Raising a lower bound with T1 and T2 operators, a few at a time: one N–H σ bond and one N–N σ bond of cis-diazene with its N3–H4 bond stretched to 2.05 Å

cis-diazene (H₂N₂, SMILES [H]/N=N\[H], with its heavy atoms numbered from the left), with its N3–H4 bond stretched from 1.04 to 2.05 Å. Bond lengths in Å: N2–N3 1.20. We keep 4 electrons in 4 localized RHF/6-31G* orbitals, and freeze the other 12. Filled in the mean field: 1 = σ(N2–N3), 2 = σ(N3–H4). Empty: 3 = σ*(N3–H4), 4 = σ*(N2–N3).

Let a_p and b_p remove an up and a down electron from orbital p, and E_pq = a_p†a_q + b_p†b_q. Then H = Σ h_pq E_pq + ½ Σ (pq|rs) (E_pq E_rs − δ_qr E_ps) is defined by these rounded integrals, with h_pq = h_qp and (pq|rs) = (qp|rs) = (rs|pq). Any others are set to zero. That can drop small repulsion integrals, apart from their mean field, which we add to h. With that and the rounding, this H is only a model of the active space. Energies are in millihartree.
h11 = −2909, h22 = −1584, h33 = −1523, h44 = −1304, h12 = −14, h13 = −4, h14 = 120, h23 = −320, h24 = 33, h34 = 37
(11|11) = 906, (11|22) = 379, (11|33) = 459, (11|44) = 793, (22|22) = 453, (22|33) = 451, (22|44) = 372, (33|33) = 490, (33|44) = 459, (44|44) = 762
(12|12) = 20, (13|13) = 20, (14|14) = 180, (23|23) = 174, (24|24) = 14, (34|34) = 28
(11|12) = −8, (11|13) = −14, (11|14) = −6, (11|23) = 169, (11|24) = −23, (11|34) = 10, (22|12) = 13, (22|13) = 11, (22|14) = −63, (33|12) = 6, (33|13) = 6, (33|14) = −67, (33|23) = 45, (33|34) = 8, (44|12) = −9, (44|13) = −13, (44|14) = −2, (44|23) = 167, (44|24) = −17, (44|34) = 14
(12|13) = 17, (12|14) = −12, (12|23) = 4, (12|24) = −13, (12|34) = −19, (13|14) = −4, (13|23) = −3, (13|24) = −14, (13|34) = −16, (14|23) = −52, (14|24) = −8, (14|34) = −10, (23|24) = −5, (23|34) = 11, (24|34) = 17

E₀ is the lowest energy of this finite-basis H for N↑ = 2 up and N↓ = 2 down electrons. Write u_p = a_p†a_p and d_p = b_p†b_p for the occupations. ⟨H⟩ is linear in the moments, the expectation values of normal-ordered products, which make up the reduced density matrices (RDMs). As H is real, we can take the state to be real, so that a product and its adjoint have the same moment. We also average every state over exchanging up and down, so that ⟨d1⟩ = ⟨u1⟩ and so on. Minimizing ⟨H⟩ over all values of the moments that meet a chosen set of necessary conditions is a semidefinite program, and gives a lower bound (the variational 2-RDM method, or bootstrap).

The N-representability conditions that we impose are:
- Sum rules: ⟨(N↑ − 2)X⟩ = ⟨(N↓ − 2)X⟩ = 0, where X is 1, a_p†a_q or b_p†b_q.
- The square O†O has ⟨O†O⟩ ≥ 0 for every real combination O of the operators in a chosen basis, so that their moment matrix ⟨A†B⟩ is positive semidefinite. It has a block for each way of changing N↑ and N↓, up to exchanging them: a†a (with b†b and 1), a†b, aa, ba, a†a†, a†b†, a and a†. Complete blocks give the P (pair), Q (hole pair) and G (particle–hole) conditions.

For a cubic operator O, the three-body terms cancel in the anticommutator {O†, O} = O†O + OO†, which we take as its square. So ⟨{O†, O}⟩ ≥ 0 is one more condition on the same moments (Erdahl). Cubic operators in the basis get blocks of their own, with entries ⟨{A†, B}⟩. The blocks are a†aa (with b†ba) and b†aa, which if complete give the T2 condition, and aaa and baa, which give T1.

This H is small enough to diagonalize, so we do that first. To make a trial state, we take the main kets of the exact lowest state, and optimize and round their amplitudes. This trial state, which we don't normalize, gives an upper bound. In its kets, pq creates the singlet pair a_p†b_q† + a_q†b_p†, and pp creates a_p†b_p†.
ψ = 1000|11 22⟩ − 330|11 33⟩ − 58|22 44⟩ + 31|11 23⟩ + 21|11 34⟩ + 20|33 44⟩ − 14|12 34⟩ + 7|14 23⟩ − 5|22 33⟩ − 4|11 44⟩ − 3|12 44⟩ + 3|22 34⟩ + 2|13 44⟩ − 2|23 44⟩ − 2|24 33⟩
Its energy is U ≈ −6222.413, and its correlation energy, counted from its first ket, is 71. The orbitals hold 1.99, 1.80, 0.20 and 0.01 electrons. By the gap we mean U minus the lower bound, and by a gain or loss a rise or fall of the lower bound. We also use E₀ to judge our progress and decide when to stop.

We start with every linear and quadratic operator in the basis. The bound is then −6223.710.

At each step we look for single operators or small groups that would rule out the current minimizer, and shortlist them, mainly by cheap estimates that use ψ. We try each candidate by solving again, and keep the one that raises the bound most per operator. Those that we show or work through are picked afterwards: the winner, and a sample that favours large gains and violations. Choices are made before rounding, and ties or very near ties are broken arbitrarily. Gains, losses and computed bounds follow from the rounded gaps, so a very small gain or loss shows as zero. Moments, matrix entries, weights and other diagnostics are each rounded from unrounded values, so they can disagree in the last digits, or show as zero when small. Numbers are computed in floating point unless they are called proved. Proved bounds are rounded outwards, and the windows between them come from the printed numbers, as do percentages. By the minimizer we mean the optimal moments, taken near their analytic centre if they aren't unique.

The dual solution is a certificate: it writes ⟨H⟩ as the bound plus nonnegative terms, such as weighted squares. A term's slack is its value in ψ, so the slacks add up to the gap and show where the bound, or ψ, falls short. In a tight certificate, an operator's square can therefore have a large weight only if the operator nearly annihilates ψ. A certificate's split into squares isn't unique, so squares that we quote in different places can come from different splits. If a square averages to −v at the minimizer, forcing it up to zero should raise the bound by about kv²/2, where k is its stiffness. A new operator often gains more than that, since it allows other squares too. One extra solve gives the stiffness of every square: 1/k = gᵀ(∇²Φ)⁻¹g, where g is the gradient of that average with respect to the independent moments, and Φ = −μ Σ log det is the interior-point solver's barrier, summed over the blocks and scalar inequalities, at the central path's point with μ = gap/200.

Step 1. The gap is 1.297. We try 22 candidates, and show 7.
The off-diagonal moments that lower the minimizer's energy most, relative to ψ, are ⟨a1†b1†b4a4⟩ = −0.062 (−0.058 in ψ; coefficient 360 in ⟨H⟩, counting every term with this moment), ⟨a1†b2†b3a4⟩ = 0.024 (0.019 in ψ; coefficient −208 in ⟨H⟩), ⟨a1†b1†b3a3⟩ = −0.016 (−0.005 in ψ; coefficient 40 in ⟨H⟩) and ⟨a2†b2†b3a3⟩ = −0.2977 (−0.2965 in ψ; coefficient 348 in ⟨H⟩).
add | lowest eigenvector of the enlarged matrix | eigenvalue −v | eigenvector's square in ψ | k | kv²/2 | gain
b1†a3a1, b1†a4a2, b2†a3a2 | 0.8 b2†a3a2 − 0.6 b1†a3a1 + 0.1 b1†a4a2 | −0.00082 | 0.00047 | 360000 | 0.12 | 0.173
b1†a4a1, b2†a3a1, b3†a2a1 | 0.9 b1†a4a1 + 0.4 b2†a3a1 − 0.1 b3†a2a1 | −0.00076 | 0.00020 | 1500000 | 0.43 | 0.388
b2†a4a3, b3†a4a2, b4†a4a1 | 0.9 b4†a4a1 + 0.5 b3†a4a2 − 0.1 b2†a4a3 | −0.00058 | 0.00055 | 860000 | 0.14 | 0.150
b1a3a1, b2a4a1 | b2a4a1 − 0.07 b1a3a1 | −0.00049 | 0.00019 | 1000000 | 0.12 | 0.160
b1a3a1, b2a4a1, b1a4a2 | 0.8 b2a4a1 + 0.6 b1a4a2 − 0.1 b1a3a1 | −0.00082 | 0.00047 | 360000 | 0.12 | 0.173
b3a3a1, b3a4a1, b4a3a2 | 0.8 b4a3a2 − 0.6 b3a4a1 − 0.1 b3a3a1 | −0.00053 | 0.00022 | 2200000 | 0.31 | 0.303
b1a3a2, b2a4a2, b3a4a3 | 0.9 b1a3a2 − 0.4 b2a4a2 − 0.1 b3a4a3 | −0.00076 | 0.00020 | 1500000 | 0.43 | 0.388
We keep b1†a4a1, b2†a3a1 and b3†a2a1. The new certificate has b3†a2a1 in the square of b1†a4a1 + 0.29 b2†a3a1 − 0.08 b3†a2a1, with weight 694.

Step 2. The gap is 0.909. We try 24 candidates, and show 10.
Terms with most slack, taking at most one from each block: the square of u3 + d3 + 0.99 u2 − 1.98 + … with weight 248 has 0.18; the square of a4†b4 + 0.66 a1†b1 + 0.54 a1†b4 − 0.43 a2†b3 + … with weight 101 has 0.07.
(a) The minimizer has ⟨d3a1†a2⟩ = 0.0005 (−0.0004 in ψ; coefficient 24 in ⟨H⟩). For A = b1†a3a2 and B = b2†a3a2,
⟨{A†, A}⟩ = ⟨u1⟩ − ⟨u1d2⟩ − ⟨u1d3⟩ + ⟨u2u3⟩ = 0.0002
⟨{A†, B}⟩ = ⟨a1†a2⟩ − ⟨d2a1†a2⟩ − ⟨d3a1†a2⟩ = −0.00058, ⟨{B†, B}⟩ = ⟨u2⟩ + ⟨u2u3⟩ − ⟨u2d2⟩ − ⟨u2d3⟩ = 0.0002
So O = A + B has ⟨{O†, O}⟩ = −0.00076, against 0.00038 in ψ.
Adding b1†a3a2 and b2†a3a2 would give the enlarged matrix the lowest eigenvalue −0.00068, whose eigenvector's square has stiffness 650000, which suggests a gain of 0.15. They gain 0.158, and separately they gain 0.056 and 0.020.
(b) The minimizer has ⟨d1a1†a3⟩ = −0.0033 (0.0000 in ψ; coefficient −56 in ⟨H⟩). For A = b1†a4a1, B = b3†a4a1 and C = b2†a3a1,
⟨{A†, A}⟩ = ⟨u1⟩ + ⟨u1u4⟩ − ⟨u1d1⟩ − ⟨u1d4⟩ = 0.000385
⟨{A†, B}⟩ = ⟨a1†a3⟩ − ⟨d1a1†a3⟩ − ⟨d4a1†a3⟩ = 0.000133, ⟨{B†, B}⟩ = ⟨u3⟩ + ⟨u1u4⟩ − ⟨u1d3⟩ − ⟨u3d4⟩ = 0.000112
⟨{A†, C}⟩ = −⟨a1†b3†b4a2⟩ = −0.00537, ⟨{B†, C}⟩ = −⟨a2†b4†b3a3⟩ = 0.00004, ⟨{C†, C}⟩ = ⟨u2⟩ + ⟨u1u3⟩ − ⟨u1d2⟩ − ⟨u2d3⟩ = 0.100
So O = A − 0.9B + 0.05C has ⟨{O†, O}⟩ = −0.000054, against 0.00020 in ψ.
Adding b3†a4a1 would give eigenvalue −0.00010 and stiffness 980000, so we expect 0.005. It gains 0.011.
(c) The minimizer has ⟨u3⟩ = 0.1003 (0.0998 in ψ) and ⟨a1†a2⟩ = −0.0002 (−0.0006 in ψ; coefficient −56 in ⟨H⟩). For A = b4a3a2, B = b4a3a1 and C = b4a4a2,
⟨{A†, A}⟩ = 1 − ⟨u2⟩ − ⟨u3⟩ − ⟨u4⟩ + ⟨u2u3⟩ + ⟨u2d4⟩ + ⟨u3d4⟩ = 0.0003
⟨{A†, B}⟩ = −⟨a1†a2⟩ + ⟨u3a1†a2⟩ + ⟨d4a1†a2⟩ = −0.00003, ⟨{B†, B}⟩ = 1 − ⟨u1⟩ − ⟨u3⟩ − ⟨u4⟩ + ⟨u1u3⟩ + ⟨u1d4⟩ + ⟨u3d4⟩ = 0.0008
⟨{A†, C}⟩ = −⟨a3†a4⟩ + ⟨u2a3†a4⟩ + ⟨d4a3†a4⟩ = 0.0064, ⟨{B†, C}⟩ = ⟨a1†a3†a4a2⟩ = 0.0088, ⟨{C†, C}⟩ = 1 − ⟨u2⟩ − 2⟨u4⟩ + ⟨u2u4⟩ + ⟨u2d4⟩ + ⟨u4d4⟩ = 0.10
So O = A + 0.9B − 0.1C has ⟨{O†, O}⟩ = −0.0010, against 0.00042 in ψ.
Adding b4a3a1, b4a3a2 and b4a4a2 would give eigenvalue −0.00062 and stiffness 770000, so we expect 0.15. They gain 0.140, though none of them helps alone.
Gains from other candidates: b1†a3a2 → 0.056; b1†a3a2, b2†a3a2 and b2†a4a2 → 0.203; b2†a3a2 → 0.020; b2†a4a2 → 0.043; b2†a4a2 and b3†a4a2 → 0.083; b3†a4a3 → 0.011; b4†a2a1 → 0.058.
We keep b1†a3a2 and b2†a3a2. The new certificate has b1†a3a2 in the square of b1†a4a1 + 0.75 b1†a3a2 + 0.5 b2†a3a2 + 0.28 b2†a3a1 + …, with weight 297.

Step 3. The gap is 0.751. We try 24 candidates, and show 8.
(a) The minimizer has ⟨a1†a3†a4a2⟩ = 0.0089 (0.0072 in ψ; coefficient 132 in ⟨H⟩) and ⟨a1†b3†b4a2⟩ = 0.0057 (0.0048 in ψ; coefficient −76 in ⟨H⟩). For A = b1†a4a1, B = b2†a4a2, C = b2†a3a1 and D = b3†a2a1,
⟨{A†, A}⟩ = ⟨u1⟩ + ⟨u1u4⟩ − ⟨u1d1⟩ − ⟨u1d4⟩ = 0.00044
⟨{A†, B}⟩ = −⟨a1†b2†b1a2⟩ = −0.00031, ⟨{B†, B}⟩ = ⟨u2⟩ + ⟨u2u4⟩ − ⟨u2d2⟩ − ⟨u2d4⟩ = 0.00141
⟨{A†, C}⟩ = −⟨a1†b3†b4a2⟩ = −0.00572, ⟨{B†, C}⟩ = ⟨a1†a3†a4a2⟩ = 0.00890, ⟨{C†, C}⟩ = ⟨u2⟩ + ⟨u1u3⟩ − ⟨u1d2⟩ − ⟨u2d3⟩ = 0.10007
⟨{A†, D}⟩ = −⟨a1†b2†b4a3⟩ = −0.0157, ⟨{B†, D}⟩ = ⟨a1†b2†b3a4⟩ = 0.0235, ⟨{C†, D}⟩ = −⟨a2†b2†b3a3⟩ = 0.2973, ⟨{D†, D}⟩ = ⟨u3⟩ + ⟨u1u2⟩ − ⟨u1d3⟩ − ⟨u2d3⟩ = 0.897
So O = A − 0.9B + 0.8C − 0.22D has ⟨{O†, O}⟩ = −0.00080, against 0.0013 in ψ.
Adding b2†a4a2 would give eigenvalue −0.00033 and stiffness 350000, so we expect 0.019. It gains 0.045.
(b) The minimizer has ⟨a1†b1†b3a3⟩ = −0.009 (−0.005 in ψ; coefficient 40 in ⟨H⟩). For A = b1†a3a2, B = b1†a4a2 and C = b3†a2a1,
⟨{A†, A}⟩ = ⟨u1⟩ − ⟨u1d2⟩ − ⟨u1d3⟩ + ⟨u2u3⟩ = 0.00023
⟨{A†, B}⟩ = −⟨d1a3†a4⟩ + ⟨u2a3†a4⟩ = 0.0065, ⟨{B†, B}⟩ = ⟨u1⟩ − ⟨u1d2⟩ − ⟨u1d4⟩ + ⟨u2u4⟩ = 0.101
⟨{A†, C}⟩ = ⟨a1†b1†b3a3⟩ = −0.009, ⟨{B†, C}⟩ = ⟨a1†b1†b4a3⟩ = 0.00, ⟨{C†, C}⟩ = ⟨u3⟩ + ⟨u1u2⟩ − ⟨u1d3⟩ − ⟨u2d3⟩ = 0.90
So O = A − 0.06B + 0.01C has ⟨{O†, O}⟩ = −0.00028, against 0.000073 in ψ.
Adding b1†a4a2 would give eigenvalue −0.00040 and stiffness 1200000, so we expect 0.10. It gains 0.164.
Gains from other candidates: b1†a3a1 → 0.015; b2†a4a1 → 0.090; b3†a4a1 → 0.004; b3†a3a2 → 0.008; b3†a3a2 and b3†a4a2 → 0.018; b3a3a1, b4a3a2 and b4a4a2 → 0.084.
We keep b1†a4a2, which takes two electrons from σ(N3–H4) and σ*(N2–N3) and puts one into σ(N2–N3). To see why b1†a3a2 and b1†a4a2 go together, note that (b1†a3a2)†|11 34⟩ = −(b1†a4a2)†|11 33⟩. These kets have amplitudes 21 and −330 in ψ, so they cancel in the adjoint of b1†a3a2 − 0.064 b1†a4a2. Its square averages to 0.000078 in ψ, against 0.00044 for b1†a3a2 alone. The new certificate has b1†a4a2 in the square of b1†a3a2 − 0.34 b1†a4a1 − 0.11 b2†a3a2 − 0.07 b1†a4a2 + …, with weight 896, and its cross terms with b1†a4a2 supply −13 of the coefficient −76 of ⟨a1†b3†b4a2⟩ in ⟨H⟩.

Step 4. The gap is 0.587. We try 24 candidates, and show 8.
(a) The minimizer has ⟨a1†a3†a4a2⟩ = 0.0085 (0.0072 in ψ; coefficient 132 in ⟨H⟩). For A = b1†a3a1, B = b1†a4a2 and C = b4†a2a1,
⟨{A†, A}⟩ = ⟨u1⟩ + ⟨u1u3⟩ − ⟨u1d1⟩ − ⟨u1d3⟩ = 0.00055
⟨{A†, B}⟩ = ⟨a1†a3†a4a2⟩ = 0.0085, ⟨{B†, B}⟩ = ⟨u1⟩ − ⟨u1d2⟩ − ⟨u1d4⟩ + ⟨u2u4⟩ = 0.101
⟨{A†, C}⟩ = −⟨a1†b2†b3a4⟩ = −0.023, ⟨{B†, C}⟩ = ⟨a1†b1†b4a4⟩ = −0.06, ⟨{C†, C}⟩ = ⟨u4⟩ + ⟨u1u2⟩ − ⟨u1d4⟩ − ⟨u2d4⟩ = 0.90
So O = A − 0.1B + 0.02C has ⟨{O†, O}⟩ = −0.00046, against 0.00019 in ψ.
Adding b1†a3a1 and b4†a2a1 would give eigenvalue −0.00086 and stiffness 240000, so we expect 0.089. They gain 0.189, and separately they gain 0.051 and 0.078.
(b) The minimizer has ⟨u3d3⟩ = 0.0988 (0.0979 in ψ) and ⟨d3a1†a2⟩ = 0.0005 (−0.0004 in ψ; coefficient 24 in ⟨H⟩). For A = b3†a3a2, B = b3†a3a1 and C = b3†a4a2,
⟨{A†, A}⟩ = ⟨u3⟩ + ⟨u2u3⟩ − ⟨u2d3⟩ − ⟨u3d3⟩ = 0.00052
⟨{A†, B}⟩ = ⟨u3a1†a2⟩ − ⟨d3a1†a2⟩ = −0.00020, ⟨{B†, B}⟩ = ⟨u3⟩ + ⟨u1u3⟩ − ⟨u1d3⟩ − ⟨u3d3⟩ = 0.0016
⟨{A†, C}⟩ = ⟨u2a3†a4⟩ − ⟨d3a3†a4⟩ = 0.0062, ⟨{B†, C}⟩ = ⟨a1†a3†a4a2⟩ = 0.0085, ⟨{C†, C}⟩ = ⟨u3⟩ + ⟨u2u4⟩ − ⟨u2d3⟩ − ⟨u3d4⟩ = 0.100
So O = A + 0.6B − 0.1C has ⟨{O†, O}⟩ = −0.00040, against 0.00056 in ψ.
Adding b3†a3a1, b3†a3a2 and b3†a4a2 would give eigenvalue −0.00085 and stiffness 230000, so we expect 0.083. They gain 0.071, and separately they gain 0.004, 0.008 and 0.002.
(c) The minimizer has ⟨u2u4⟩ = 0.0029 (0.0034 in ψ) and ⟨u4⟩ = 0.00472 (0.00444 in ψ). For A = b1a4a2 and B = b1a3a1,
⟨{A†, A}⟩ = 1 − ⟨u1⟩ − ⟨u2⟩ − ⟨u4⟩ + ⟨u1d2⟩ + ⟨u1d4⟩ + ⟨u2u4⟩ = 0.00055
⟨{A†, B}⟩ = ⟨a1†a3†a4a2⟩ = 0.00851, ⟨{B†, B}⟩ = 1 − 2⟨u1⟩ − ⟨u3⟩ + ⟨u1u3⟩ + ⟨u1d1⟩ + ⟨u1d3⟩ = 0.101
So O = A − 0.1B has ⟨{O†, O}⟩ = −0.00014, against 0.00037 in ψ.
Adding b1a3a1 and b1a4a2 would give eigenvalue −0.00016 and stiffness 430000, so we expect 0.006. They gain 0.007, though neither helps alone.
Gains from other candidates: b1†a3a1 → 0.051; b2†a4a1 → 0.038; b3†a3a2 → 0.008; b4†a2a1 → 0.078; b4†a4a2 → 0.012.
We keep b1†a3a1 and b4†a2a1. Note that b1†a3a1|12 34⟩ = b4†a2a1|11 22⟩ and b1†a3a1|14 23⟩ = −b4†a2a1|11 22⟩. In ψ, |12 34⟩, |14 23⟩ and |11 22⟩ have amplitudes −14, 7 and 1000, so they cancel in b1†a3a1 + 0.021 b4†a2a1. Its square averages to 0.00039 in ψ, against 0.00080 for b1†a3a1 alone. The new certificate has b4†a2a1 in the square of b1†a4a1 − 0.51 b1†a3a2 + 0.47 b1†a3a1 + 0.02 b4†a2a1 + …, with weight 480, and its cross terms with b4†a2a1 supply −20 of the coefficient −32 of ⟨a1†b2†b4a4⟩ in ⟨H⟩.

Step 5. The gap is 0.398. We try 23 candidates, and show 9.
Slack in each block or other part of the certificate, leaving out any that rounds to zero: a†a 0.240, a†b 0.039, ba 0.065, a†b† 0.019, b†aa 0.035.
(a) The minimizer has ⟨u3d3⟩ = 0.0984 (0.0979 in ψ). For A = b3†a3a2, B = b3†a4a3, C = b4†a3a1 and D = b2†a3a1,
⟨{A†, A}⟩ = ⟨u3⟩ + ⟨u2u3⟩ − ⟨u2d3⟩ − ⟨u3d3⟩ = 0.00057
⟨{A†, B}⟩ = −⟨u3a2†a4⟩ + ⟨d3a2†a4⟩ = 0.00047, ⟨{B†, B}⟩ = ⟨u3⟩ + ⟨u3u4⟩ − ⟨u3d3⟩ − ⟨u3d4⟩ = 0.00079
⟨{A†, C}⟩ = −⟨a1†b3†b4a2⟩ = −0.0051, ⟨{B†, C}⟩ = ⟨a1†b3†b4a4⟩ = 0.0014, ⟨{C†, C}⟩ = ⟨u4⟩ + ⟨u1u3⟩ − ⟨u1d4⟩ − ⟨u3d4⟩ = 0.102
⟨{A†, D}⟩ = −⟨a1†b3†b2a2⟩ = 0.0017, ⟨{B†, D}⟩ = ⟨a1†b3†b2a4⟩ = −0.0034, ⟨{C†, D}⟩ = ⟨a2†a4⟩ − ⟨d1a2†a4⟩ − ⟨d3a2†a4⟩ = −0.001, ⟨{D†, D}⟩ = ⟨u2⟩ + ⟨u1u3⟩ − ⟨u1d2⟩ − ⟨u2d3⟩ = 0.10
So O = A − 0.7B + 0.06C − 0.04D has ⟨{O†, O}⟩ = −0.00022, against 0.00022 in ψ.
Adding b3†a3a2, b3†a4a3 and b4†a3a1 would give eigenvalue −0.00040 and stiffness 270000, so we expect 0.022. They gain 0.063, and separately they gain 0.030, 0.005 and 0.025.
(b) For A = b2†a4a1, B = b1†a3a1 and C = b3†a2a1,
⟨{A†, A}⟩ = ⟨u2⟩ + ⟨u1u4⟩ − ⟨u1d2⟩ − ⟨u2d4⟩ = 0.00027
⟨{A†, B}⟩ = −⟨a1†b4†b3a2⟩ = −0.00028, ⟨{B†, B}⟩ = ⟨u1⟩ + ⟨u1u3⟩ − ⟨u1d1⟩ − ⟨u1d3⟩ = 0.0009
⟨{A†, C}⟩ = −⟨a2†b2†b4a3⟩ = −0.0183, ⟨{B†, C}⟩ = −⟨a1†b2†b3a3⟩ = −0.002, ⟨{C†, C}⟩ = ⟨u3⟩ + ⟨u1u2⟩ − ⟨u1d3⟩ − ⟨u2d3⟩ = 0.90
So O = A + 0.3B + 0.02C has ⟨{O†, O}⟩ = −0.00021, against 0.000027 in ψ.
Adding b2†a4a1 would give eigenvalue −0.00022 and stiffness 900000, so we expect 0.022. It gains 0.041.
Gains from other candidates: b1†a2a1 → 0.012; b1†a4a3, b3†a3a2 and b3†a4a3 → 0.056; b2†a4a2 and b3†a3a2 → 0.034; b3†a3a1 → 0.005; b3†a3a2 → 0.030; b3†a3a2 and b3†a4a3 → 0.045; b4a3a1 and b1a4a3 → 0.011.
We keep b2†a4a1, which takes two electrons from σ(N2–N3) and σ*(N2–N3) and puts one into σ(N3–H4). Note that b2†a4a1|11 34⟩ = −b3†a2a1|11 22⟩. These kets have amplitudes 21 and 1000 in ψ, so they cancel in b2†a4a1 + 0.021 b3†a2a1. Its square averages to 0.000051 in ψ, against 0.00044 for b2†a4a1 alone. The new certificate has b2†a4a1 in the square of b2†a4a1 + 0.68 b2†a3a2 + 0.33 b1†a3a2 + 0.023 b3†a2a1 − 0.014 b4†a2a1 + …, with weight 455, and its cross terms with b2†a4a1 supply 13 of the coefficient 28 of ⟨a2†b2†b4a4⟩ in ⟨H⟩.

Step 6. The gap is 0.357. We try 23 candidates, and show 10.
Terms with most slack: the square of u2 + d2 + 0.94 u3 − 1.94 + … with weight 161 has 0.11; the square of b3a2 + b2a3 + 0.97 b3a3 − 0.62 b4a1 + … with weight 14 has 0.030.
(a) The minimizer has ⟨a1†b3†b2a3⟩ = −0.0005 (−0.0001 in ψ; coefficient −12 in ⟨H⟩) and ⟨a1†b4†b2a3⟩ = 0.00036 (0.00005 in ψ; coefficient −56 in ⟨H⟩). For A = b2†a4a1, B = b1†a3a2, C = b3†a4a3 and D = b3†a2a1,
⟨{A†, A}⟩ = ⟨u2⟩ + ⟨u1u4⟩ − ⟨u1d2⟩ − ⟨u2d4⟩ = 0.00046
⟨{A†, B}⟩ = 0, ⟨{B†, B}⟩ = ⟨u1⟩ − ⟨u1d2⟩ − ⟨u1d3⟩ + ⟨u2u3⟩ = 0.00047
⟨{A†, C}⟩ = −⟨a1†b3†b2a3⟩ = 0.00047, ⟨{B†, C}⟩ = ⟨a1†b4†b2a3⟩ = 0.00036, ⟨{C†, C}⟩ = ⟨u3⟩ + ⟨u3u4⟩ − ⟨u3d3⟩ − ⟨u3d4⟩ = 0.00087
⟨{A†, D}⟩ = −⟨a2†b2†b4a3⟩ = −0.0184, ⟨{B†, D}⟩ = ⟨a1†b1†b3a3⟩ = −0.0067, ⟨{C†, D}⟩ = ⟨a1†a2†a4a3⟩ = −0.0084, ⟨{D†, D}⟩ = ⟨u3⟩ + ⟨u1u2⟩ − ⟨u1d3⟩ − ⟨u2d3⟩ = 0.90
So O = A + 0.5B − 0.5C + 0.02D has ⟨{O†, O}⟩ = −0.00020, against 0.00030 in ψ.
Adding b3†a4a3 would give eigenvalue −0.00025 and stiffness 650000, so we expect 0.020. It gains 0.037.
(b) The minimizer has ⟨a1†b2†b1a3⟩ = −0.00033 (−0.00001 in ψ; coefficient 68 in ⟨H⟩). For A = b1†a2a1, B = b2†a3a2 and C = b1†a4a2,
⟨{A†, A}⟩ = ⟨u1⟩ + ⟨u1u2⟩ − ⟨u1d1⟩ − ⟨u1d2⟩ = 0.00007
⟨{A†, B}⟩ = ⟨a1†b2†b1a3⟩ = −0.00033, ⟨{B†, B}⟩ = ⟨u2⟩ + ⟨u2u3⟩ − ⟨u2d2⟩ − ⟨u2d3⟩ = 0.00035
⟨{A†, C}⟩ = ⟨d1a1†a4⟩ − ⟨u2a1†a4⟩ = 0.0001, ⟨{B†, C}⟩ = −⟨a1†b3†b4a2⟩ = −0.0046, ⟨{C†, C}⟩ = ⟨u1⟩ − ⟨u1d2⟩ − ⟨u1d4⟩ + ⟨u2u4⟩ = 0.10
So O = A + 0.9B + 0.04C has ⟨{O†, O}⟩ = −0.00040, against 0.00021 in ψ.
Adding b1†a2a1 would give eigenvalue −0.00042 and stiffness 250000, so we expect 0.022. It gains 0.026.
Gains from other candidates: b1†a2a1, b3†a3a2 and b3†a4a3 → 0.095; b3†a3a1 → 0.004; b3†a4a1 → 0.021; b3†a3a2 → 0.033; b3†a4a2 → 0.017; b4†a4a1 → 0.026; b4†a4a3 → 0.022; b2a4a1, b3a3a2 and b1a4a3 → 0.023.
We keep b3†a4a3, which takes two electrons from σ*(N3–H4) and σ*(N2–N3) and puts one into σ*(N3–H4). The new certificate has b3†a4a3 in the square of b2†a4a1 + 0.81 b2†a3a2 + 0.76 b1†a3a2 − 0.15 b3†a4a3 + …, with weight 263.

Step 7. The gap is 0.320. We try 24 candidates, and show 7.
add | eigenvector | −v | in ψ | k | kv²/2 | gain
b2†a4a3 | 0.9 b3†a4a3 + 0.4 b2†a4a1 − 0.1 b1†a3a2 − 0.03 b2†a4a3 + … | −0.00027 | 0.000020 | 740000 | 0.027 | 0.029
b1†a2a1 | 0.7 b1†a2a1 + 0.5 b2†a3a2 − 0.4 b1†a3a1 + 0.3 b2†a4a1 + … | −0.00048 | 0.000092 | 230000 | 0.026 | 0.029
b3†a3a2 | 0.8 b1†a3a1 − 0.5 b3†a3a2 + 0.3 b3†a4a3 − 0.2 b2†a3a2 + … | −0.00027 | 0.000092 | 370000 | 0.013 | 0.027
b3†a4a2 | 0.9 b3†a4a3 + 0.4 b2†a4a1 + 0.1 b2†a3a1 − 0.09 b3†a4a2 + … | −0.00028 | 0.000021 | 750000 | 0.029 | 0.028
b4†a3a1 | 0.7 b1†a4a1 + 0.6 b1†a3a2 + 0.2 b2†a3a1 + 0.017 b4†a3a1 + … | −0.000029 | 0.000020 | 23000000 | 0.010 | 0.011
b3a2a1, b4a2a1, b3a3a1 | 0.8 b3a2a1 + 0.6 b4a2a1 + 0.08 b3a3a1 | −0.00020 | 0.000094 | 630000 | 0.013 | 0.014
b2a4a1, b1a4a3 | 0.8 b1a4a3 + 0.6 b2a4a1 | −0.00017 | 0.00017 | 330000 | 0.005 | 0.005
We keep b2†a4a3, which takes two electrons from σ*(N3–H4) and σ*(N2–N3) and puts one into σ(N3–H4). Note that (b3†a4a3)†|11 23⟩ = (b2†a4a3)†|11 22⟩. These kets have amplitudes 31 and 1000 in ψ, so they cancel in the adjoint of b3†a4a3 − 0.031 b2†a4a3. Its square averages to 0.000093 in ψ, against 0.0010 for b3†a4a3 alone. The new certificate has b2†a4a3 in the square of b3†a4a3 + 0.19 b2†a4a1 + 0.16 b2†a3a1 − 0.03 b2†a4a3 + …, with weight 159, and its cross terms with b2†a4a3 supply −1.9 of the coefficient −12 of ⟨u4a1†a3⟩ in ⟨H⟩.

Step 8. The gap is 0.291. We try 23 candidates, and show 9.
add | eigenvector | −v | in ψ | k | kv²/2 | gain
b1†a2a1 | 0.7 b1†a2a1 − 0.5 b1†a3a1 + 0.3 b2†a4a1 + 0.3 b2†a3a2 + … | −0.00057 | 0.00010 | 120000 | 0.019 | 0.037
b2†a4a2 | 0.6 b2†a4a2 − 0.6 b3†a4a3 − 0.4 b2†a3a1 − 0.4 b2†a3a2 + … | −0.00038 | 0.000015 | 930000 | 0.067 | 0.062
b3†a3a1 | 0.7 b1†a3a1 + 0.4 b3†a3a1 + 0.4 b2†a4a1 − 0.3 b2†a3a2 + … | −0.00017 | 0.00010 | 400000 | 0.006 | 0.014
b3†a4a1 | 0.6 b3†a4a1 + 0.6 b3†a4a3 − 0.3 b2†a4a1 − 0.3 b1†a4a1 + … | −0.00021 | 0.000016 | 160000 | 0.004 | 0.022
b4†a3a2 | 0.7 b4†a3a2 + 0.5 b3†a4a3 − 0.4 b2†a3a2 + 0.2 b2†a3a1 + … | −0.00030 | 0.000041 | 510000 | 0.023 | 0.024
b4†a4a3 | 0.8 b4†a4a3 + 0.5 b3†a4a3 + 0.4 b2†a3a2 + 0.09 b2†a3a1 + … | −0.00040 | 0.000012 | 410000 | 0.033 | 0.035
b4a2a1, b2a4a1 | 0.9 b4a2a1 + 0.5 b2a4a1 | −0.00029 | 0.000012 | 230000 | 0.010 | 0.007
b4a2a1, b1a4a2 | b4a2a1 + 0.3 b1a4a2 | −0.00015 | 0.000004 | 1600000 | 0.018 | 0.012
b4a3a1, b1a4a3 | b1a4a3 + 0.2 b4a3a1 | −0.00013 | 0.000032 | 1300000 | 0.011 | 0.007
We keep b2†a4a2, which takes two electrons from σ(N3–H4) and σ*(N2–N3) and puts one into σ(N3–H4).

Step 9. The gap is 0.229. We try 23 candidates, and show 9.
Slack by part: a†a 0.116, a†b 0.029, ba 0.030, a†b† 0.020, b†aa 0.034.
Terms with most slack: the square of u2 + d2 + 0.95 u3 − 1.95 + … with weight 148 has 0.07; the square of b2†a4a1 + 0.81 b2†a3a2 + 0.52 b1†a4a1 − 0.33 b1†a3a2 + … with weight 606 has 0.026.
(a) The minimizer has ⟨a1†b2†b1a3⟩ = −0.00025 (−0.00001 in ψ; coefficient 68 in ⟨H⟩). For A = b1†a3a1, B = b3†a3a2, C = b1†a4a2 and D = b4†a2a1,
⟨{A†, A}⟩ = ⟨u1⟩ + ⟨u1u3⟩ − ⟨u1d1⟩ − ⟨u1d3⟩ = 0.000851
⟨{A†, B}⟩ = −⟨a1†b2†b1a3⟩ = 0.000252, ⟨{B†, B}⟩ = ⟨u3⟩ + ⟨u2u3⟩ − ⟨u2d3⟩ − ⟨u3d3⟩ = 0.00071
⟨{A†, C}⟩ = ⟨a1†a3†a4a2⟩ = 0.00748, ⟨{B†, C}⟩ = −⟨a1†b3†b4a3⟩ = −0.0006, ⟨{C†, C}⟩ = ⟨u1⟩ − ⟨u1d2⟩ − ⟨u1d4⟩ + ⟨u2u4⟩ = 0.102
⟨{A†, D}⟩ = −⟨a1†b2†b3a4⟩ = −0.0200, ⟨{B†, D}⟩ = ⟨a1†b3†b4a3⟩ = 0.0006, ⟨{C†, D}⟩ = ⟨a1†b1†b4a4⟩ = −0.059, ⟨{D†, D}⟩ = ⟨u4⟩ + ⟨u1u2⟩ − ⟨u1d4⟩ − ⟨u2d4⟩ = 0.90
So O = A − 0.4B − 0.06C + 0.02D has ⟨{O†, O}⟩ = −0.00010, against 0.00011 in ψ.
Adding b3†a3a2 would give eigenvalue −0.00027 and stiffness 500000, so we expect 0.018. It gains 0.067.
(b) The minimizer has ⟨u4⟩ = 0.00465 (0.00444 in ψ) and ⟨a2†b4†b2a4⟩ = −0.00040 (−0.00017 in ψ; coefficient 28 in ⟨H⟩). For A = b4a2a1, B = b2a4a1 and C = b3a4a1,
⟨{A†, A}⟩ = 1 − ⟨u1⟩ − ⟨u2⟩ − ⟨u4⟩ + ⟨u1u2⟩ + ⟨u1d4⟩ + ⟨u2d4⟩ = −0.00001
⟨{A†, B}⟩ = ⟨a2†b4†b2a4⟩ = −0.00040, ⟨{B†, B}⟩ = 1 − ⟨u1⟩ − ⟨u2⟩ − ⟨u4⟩ + ⟨u1u4⟩ + ⟨u1d2⟩ + ⟨u2d4⟩ = 0.0004
⟨{A†, C}⟩ = ⟨a2†b4†b3a4⟩ = −0.0001, ⟨{B†, C}⟩ = −⟨a2†a3⟩ + ⟨d1a2†a3⟩ + ⟨d4a2†a3⟩ = −0.0002, ⟨{C†, C}⟩ = 1 − ⟨u1⟩ − ⟨u3⟩ − ⟨u4⟩ + ⟨u1u4⟩ + ⟨u1d3⟩ + ⟨u3d4⟩ = 0.001
So O = A + 0.7B + 0.2C has ⟨{O†, O}⟩ = −0.00043, against 0.000053 in ψ.
Adding b4a2a1, b2a4a1 and b3a4a1 would give eigenvalue −0.00028 and stiffness 380000, so we expect 0.015. They gain 0.013, and separately they gain 0.000, 0.000 and 0.000.
Gains from other candidates: b1†a2a1 → 0.024; b1†a2a1 and b3†a3a2 → 0.084; b1†a4a3 → 0.004; b3†a4a1 → 0.059; b4†a3a2 → 0.022; b4†a4a3 → 0.023; b4a2a1 and b1a4a2 → 0.012.
We keep b3†a3a2, which takes two electrons from σ(N3–H4) and σ*(N3–H4) and puts one into σ*(N3–H4).

Step 10. The gap is 0.162. We try 23 candidates, and show 9.
Slack by part: a†a 0.066, a†b 0.022, ba 0.022, a†b† 0.012, b†aa 0.040.
Terms with most slack: the square of a1†a4 + b1†b4 − 0.19 a2†a3 − 0.19 b2†b3 + … with weight 546 has 0.040; the square of b2†a3a2 + 0.89 b2†a4a1 + 0.36 b1†a3a2 + 0.24 b3†a3a2 + … with weight 647 has 0.021; the square of a2†b3 + 0.4 a2†b2 − 0.32 a4†b4 − 0.32 a3†b2 + … with weight 126 has 0.019.
(a) The minimizer has ⟨u3⟩ = 0.1002 (0.0998 in ψ) and ⟨d2a1†a4⟩ = 0.0011 (0.0002 in ψ; coefficient −252 in ⟨H⟩). For A = b2a4a3, B = b2a3a1 and C = b2a4a2,
⟨{A†, A}⟩ = 1 − ⟨u2⟩ − ⟨u3⟩ − ⟨u4⟩ + ⟨u2d3⟩ + ⟨u2d4⟩ + ⟨u3u4⟩ = 0.000971
⟨{A†, B}⟩ = ⟨a1†a4⟩ − ⟨u3a1†a4⟩ − ⟨d2a1†a4⟩ = 0.00041, ⟨{B†, B}⟩ = 1 − ⟨u1⟩ − ⟨u2⟩ − ⟨u3⟩ + ⟨u1u3⟩ + ⟨u1d2⟩ + ⟨u2d3⟩ = 0.0018
⟨{A†, C}⟩ = −⟨a2†a3⟩ + ⟨d2a2†a3⟩ + ⟨u4a2†a3⟩ = 0.00991, ⟨{B†, C}⟩ = ⟨a1†a3†a4a2⟩ = 0.0073, ⟨{C†, C}⟩ = 1 − 2⟨u2⟩ − ⟨u4⟩ + ⟨u2u4⟩ + ⟨u2d2⟩ + ⟨u2d4⟩ = 0.1012
So O = A + 0.2B − 0.12C has ⟨{O†, O}⟩ = −0.000065, against 0.000069 in ψ.
Adding b2a3a1, b2a4a2 and b2a4a3 would give eigenvalue −0.000074 and stiffness 1900000, so we expect 0.005. They gain 0.005, though none of them helps alone.
(b) The minimizer has ⟨d1a2†a3⟩ = 0.01835 (0.01859 in ψ; coefficient 676 in ⟨H⟩). For A = b1†a2a1, B = b1†a3a1, C = b1†a4a2 and D = b4†a2a1,
⟨{A†, A}⟩ = ⟨u1⟩ + ⟨u1u2⟩ − ⟨u1d1⟩ − ⟨u1d2⟩ = 0.00003
⟨{A†, B}⟩ = ⟨u1a2†a3⟩ − ⟨d1a2†a3⟩ = 0.00028, ⟨{B†, B}⟩ = ⟨u1⟩ + ⟨u1u3⟩ − ⟨u1d1⟩ − ⟨u1d3⟩ = 0.00083
⟨{A†, C}⟩ = ⟨d1a1†a4⟩ − ⟨u2a1†a4⟩ = −0.0001, ⟨{B†, C}⟩ = ⟨a1†a3†a4a2⟩ = 0.0073, ⟨{C†, C}⟩ = ⟨u1⟩ − ⟨u1d2⟩ − ⟨u1d4⟩ + ⟨u2u4⟩ = 0.102
⟨{A†, D}⟩ = ⟨a1†a4⟩ − ⟨d1a1†a4⟩ − ⟨d2a1†a4⟩ = −0.0012, ⟨{B†, D}⟩ = −⟨a1†b2†b3a4⟩ = −0.0195, ⟨{C†, D}⟩ = ⟨a1†b1†b4a4⟩ = −0.06, ⟨{D†, D}⟩ = ⟨u4⟩ + ⟨u1u2⟩ − ⟨u1d4⟩ − ⟨u2d4⟩ = 0.90
So O = A − B + 0.06C − 0.02D has ⟨{O†, O}⟩ = −0.00045, against 0.00014 in ψ.
Adding b1†a2a1 would give eigenvalue −0.00037 and stiffness 160000, so we expect 0.011. It gains 0.017.
Gains from other candidates: b1†a4a3, b3†a3a1 and b4†a4a2 → 0.059; b1†a4a3, b4†a3a1 and b4†a4a2 → 0.053; b2†a2a1 → 0.030; b3†a3a1 → 0.027; b4†a3a1 → 0.016; b4†a4a1 → 0.008; b4†a4a3 → 0.020.
We keep b2†a2a1, which takes two electrons from σ(N2–N3) and σ(N3–H4) and puts one into σ(N3–H4).

Step 11. The gap is 0.132. We try 23 candidates, and show 8.
add | eigenvector | −v | in ψ | k | kv²/2 | gain
b1†a2a1 | 0.7 b1†a2a1 − 0.6 b1†a3a1 + 0.2 b1†a4a1 + 0.2 b3†a3a2 + … | −0.00042 | 0.000031 | 330000 | 0.029 | 0.019
b3†a4a1 | 0.7 b3†a4a1 − 0.5 b2†a4a1 + 0.3 b3†a4a3 − 0.2 b1†a4a1 + … | −0.00010 | 0.000009 | 3000000 | 0.015 | 0.017
b4†a4a3 | 0.8 b4†a4a3 + 0.5 b3†a3a2 + 0.4 b3†a4a3 + 0.2 b2†a4a2 + … | −0.00024 | 0.000067 | 750000 | 0.022 | 0.026
b4a2a1, b4a3a1, b3a4a1 | 0.8 b4a2a1 + 0.4 b3a4a1 − 0.4 b4a3a1 | −0.00024 | 0.000070 | 440000 | 0.013 | 0.010
b4a2a1, b1a4a2 | b4a2a1 + 0.3 b1a4a2 | −0.000040 | 0.0000041 | 4400000 | 0.004 | 0.006
b4a2a1, b1a4a2, b1a4a3 | 0.8 b1a4a3 + 0.5 b4a2a1 + 0.4 b1a4a2 | −0.00019 | 0.00011 | 680000 | 0.012 | 0.015
b1a3a1, b1a4a2, b1a4a3 | 0.8 b1a4a3 + 0.6 b1a4a2 − 0.04 b1a3a1 | −0.00026 | 0.00016 | 380000 | 0.013 | 0.008
b2a4a1, b1a4a2, b1a4a3 | 0.7 b1a4a3 + 0.5 b1a4a2 − 0.4 b2a4a1 | −0.00024 | 0.000087 | 580000 | 0.017 | 0.011
We keep b4†a4a3, which takes two electrons from σ*(N3–H4) and σ*(N2–N3) and puts one into σ*(N2–N3).

With 15 operators added, the bound is −6222.519 and the gap is 0.106. We stop here, because little is left to gain in this way.

To judge what completing one block would gain, we can add up kv²/2 over the negative eigenvectors that it would have at the last minimizer:
block | lowest eigenvalue | Σ kv²/2 | gain
a†aa | −0.00051 | 0.25 | 0.079
b†aa | −0.00036 | 0.058 | 0.057
aaa | 0 | 0 | 0.000
baa | −0.00036 | 0.058 | 0.057
Completing every cubic block would leave a gap of 0.027.

To see which of the first 10 choices still matter, we take each out of the final basis in turn:
operators | gain when added | loss if removed now
b1†a4a1, b2†a3a1, b3†a2a1 | 0.388 | 0.345
b1†a3a2, b2†a3a2 | 0.158 | 0.146
b1†a4a2 | 0.164 | 0.048
b1†a3a1, b4†a2a1 | 0.189 | 0.147
b2†a4a1 | 0.041 | 0.114
b3†a4a3 | 0.037 | 0.086
b2†a4a3 | 0.029 | 0.101
b2†a4a2 | 0.062 | 0.089
b3†a3a2 | 0.067 | 0.081
b2†a2a1 | 0.030 | 0.036

A cheaper search takes the candidate with the highest score per operator at each step, without trying the others. Let −v be the lowest eigenvalue that the candidate's block would have at the minimizer, and s the average in ψ of that eigenvector's square. From the same start, each score picks up to 13 operators, and stops sooner if it finds no candidate that fits. These are its picks, and the gap after each:
By the violation v: b1†a4a1, b2†a3a1, b2†a4a2 and b3†a2a1 → 0.866; b1†a3a2 → 0.780; b2†a3a2 → 0.706; b2†a4a3 → 0.655; b2†a4a1 → 0.516; b3†a4a3 → 0.459; b4†a3a2 → 0.435; b4†a2a1 → 0.261; b4†a4a3 → 0.213; b2†a2a1 → 0.201.
By the relative violation v/(v + s): b1†a2a1 and b3†a4a1 → 1.261; b1†a4a3 → 1.233; b4a2a1 and b1a4a2 → 1.230; b1a4a1 → 1.176; b4a4a3 → 0.999; b1a3a1 → 0.763; b2a4a1 → 0.699; b1a3a2 → 0.690; b2a4a3 → 0.624; b2a3a2 → 0.468; b3a4a3 → 0.383.
By their product v²/(v + s): b1†a4a1, b2†a3a1, b2†a4a2 and b3†a2a1 → 0.866; b1†a3a2 and b2†a3a2 → 0.706; b2†a4a3 → 0.655; b2†a4a1 → 0.516; b4†a4a3 → 0.464; b4†a2a1 → 0.309; b3†a4a3 → 0.239; b4†a3a2 → 0.213; b2†a2a1 → 0.201.
By the estimate kv²/2, capped at gap × v/(v + s): b1†a4a1, b2†a3a1 and b3†a2a1 → 0.909; b1†a3a2 and b2†a3a2 → 0.751; b1†a4a2 → 0.587; b4†a2a1 → 0.509; b1†a3a1 → 0.398; b2†a4a1 → 0.357; b4†a4a3 → 0.335; b3†a3a2 → 0.283; b3†a4a2 and b3†a4a3 → 0.202.
The search above left 0.162 after 13 operators.

The sum-of-squares certificate for the conditions that we chose, rounded to rational numbers and verified in exact arithmetic, proves E₀ ≥ −6222.519. These are some of its main squares:
weight | operator | slack
256 | a2†b2† + 0.32 a3†b3† − 0.11 a2†b3† − 0.11 a3†b2† + … | 0.007
202 | b3a3 + 0.32 b2a2 + 0.25 b4a3 + 0.25 b3a4 + … | 0.008
1330 | b2†a4a1 + 0.26 b1†a3a2 + 0.12 b1†a4a1 + 0.07 b1†a3a1 + … | 0.014
1042 | b2†a3a2 − 0.35 b1†a4a1 + 0.25 b3†a3a2 − 0.13 b1†a3a1 + … | 0.018
340 | b1†a3a1 − 0.65 b2†a4a2 − 0.58 b4†a4a3 + 0.53 b3†a4a3 + … | 0.003
140 | b4†a4a3 + 0.97 b3†a4a3 + 0.52 b2†a2a1 − 0.48 b2†a4a2 + … | 0.001
Since b2†a4a1 takes an electron from the nearly empty σ*(N2–N3), and its adjoint puts an electron into the nearly full σ(N2–N3), both nearly annihilate ψ, and its square averages to only 0.0004 there.

With the trial state, we have proved −6222.519 ≤ E₀ ≤ −6222.413, a window of 0.106, or 0.15% of ψ's correlation energy. Our earlier diagonalization gave E₀ ≈ −6222.441, so the lower bound is off by 0.078 and the upper by 0.028.